Bound states of a network with three attractive vertices and three leads

The wires are AD, AE, BC, BD, CF, DF of length 1; AB, CE, EF of length 2. Half-infinite leads start at B, D and F. A continuous ψ has the energy ∫ψ′² + Σαψ(vertex)², with α = −1 at A, C and D; α = 0 at B and F; α = 1 at E. Count the levels λ = −κ² below the continuum, and bound them.

Bounds on λ and κ are rounded outwards (lower ones down, upper ones up), and for the supersolution κ coth κℓ is rounded down and κ/sinh κℓ up. Percentages and factors come from the printed bounds, and are rounded up.

For given vertex values, named after the vertices, the least energy is approached with ψ linear on the wires and nearly constant on the leads:

3A²/2 + 5B²/2 + 3C²/2 + 2D² + 3E² + 5F²/2 − AB − 2AD − 2AE − 2BC − 2BD − CE − 2CF − 2DF − EF
= (3/2)(A − B/3 − 2D/3 − 2E/3)² + (7/3)(B − 3C/7 − 4D/7 − E/7)² + (15/14)(C − 8D/15 − 3E/5 − 14F/15)² + (4/15)(D − 9E/2 − 23F/4)² − (7/2)(E + 16F/7)² + (309/28)F².

With one negative square, there is exactly one negative level.

Cutting every wire at its midpoint lowers all levels, and forcing ψ = 0 at a vertex's neighbours raises the lowest. Either way, each attractive vertex is left at the centre of a star, whose κ solves one equation.

vertex | cut star | pinned star
A, C | κ[2 tanh(κ/2) + tanh(κ)] = 1, κ ≤ 0.745 | unbound: Σ1/ℓ = 5/2 ≥ 1
D | κ[1 + 3 tanh(κ/2)] = 1, κ ≤ 0.553 | unbound: Σ1/ℓ = 3 ≥ 1

So λ₁ ≥ −0.556. No pinned star binds, though the network does.

For given vertex values, the least energy plus κ²∫ψ² is a quadratic form. Its matrix Q has the diagonal α + κ×(leads) + Σκ coth κℓ and the off-diagonals −κ/sinh κℓ. At κ = 0.41, (κ coth κℓ, κ/sinh κℓ) is (1.055, 0.973) for ℓ = 1; (0.607, 0.449) for ℓ = 2. Rounded down and applied to (50, 36, 46, 45, 26, 33), Q gives

A: 1.717×50 − 0.449×36 − 0.973×(45 + 26) = 0.603
B: 3.127×36 − 0.449×50 − 0.973×(46 + 45) = 1.579
C: 1.717×46 − 0.973×(36 + 33) − 0.449×26 = 0.171
D: 2.575×45 − 0.973×(50 + 36 + 33) = 0.088
E: 3.269×26 − 0.973×50 − 0.449×(46 + 33) = 0.873
F: 3.127×33 − 0.973×(46 + 45) − 0.449×26 = 2.974

Such a positive vector with no negative row (a supersolution) makes Q positive semidefinite, so λ₁ ≥ −0.1681. In general Q has one negative pivot for each level below −κ². Take the pivots from A to F.

At κ = 0.397 they are 1.70, 2.98, 1.39, 1.37, 1.98, 0.0073, and at 0.396 the negative one is F's −0.0099, so −0.15761 ≤ λ₁ ≤ −0.15681.

Against that upper bound, κ² of the deepest cut star overstates the binding energy by at most a factor of 3.6, and the supersolution, with κ set just above the numerical ground state's, overstates it by at most 7.2%.

With R the inverse of the zero-energy form's matrix, changing one α by −1/Rᵥᵥ makes that form singular, and a level passes through zero.

vertex | α | Rᵥᵥ | the count becomes
A | −1 | 13/309 | 2 for α < −322/13 ≈ −24.8
B | 0 | −5/309 | 0 for α ≥ 309/5
C | −1 | 52/309 | 2 for α < −361/52 ≈ −6.94
D | −1 | −53/309 | 0 for α ≥ 256/53 ≈ 4.83
E | 1 | 58/309 | 2 for α < −251/58 ≈ −4.33
F | 0 | 28/309 | 2 for α < −309/28 ≈ −11.0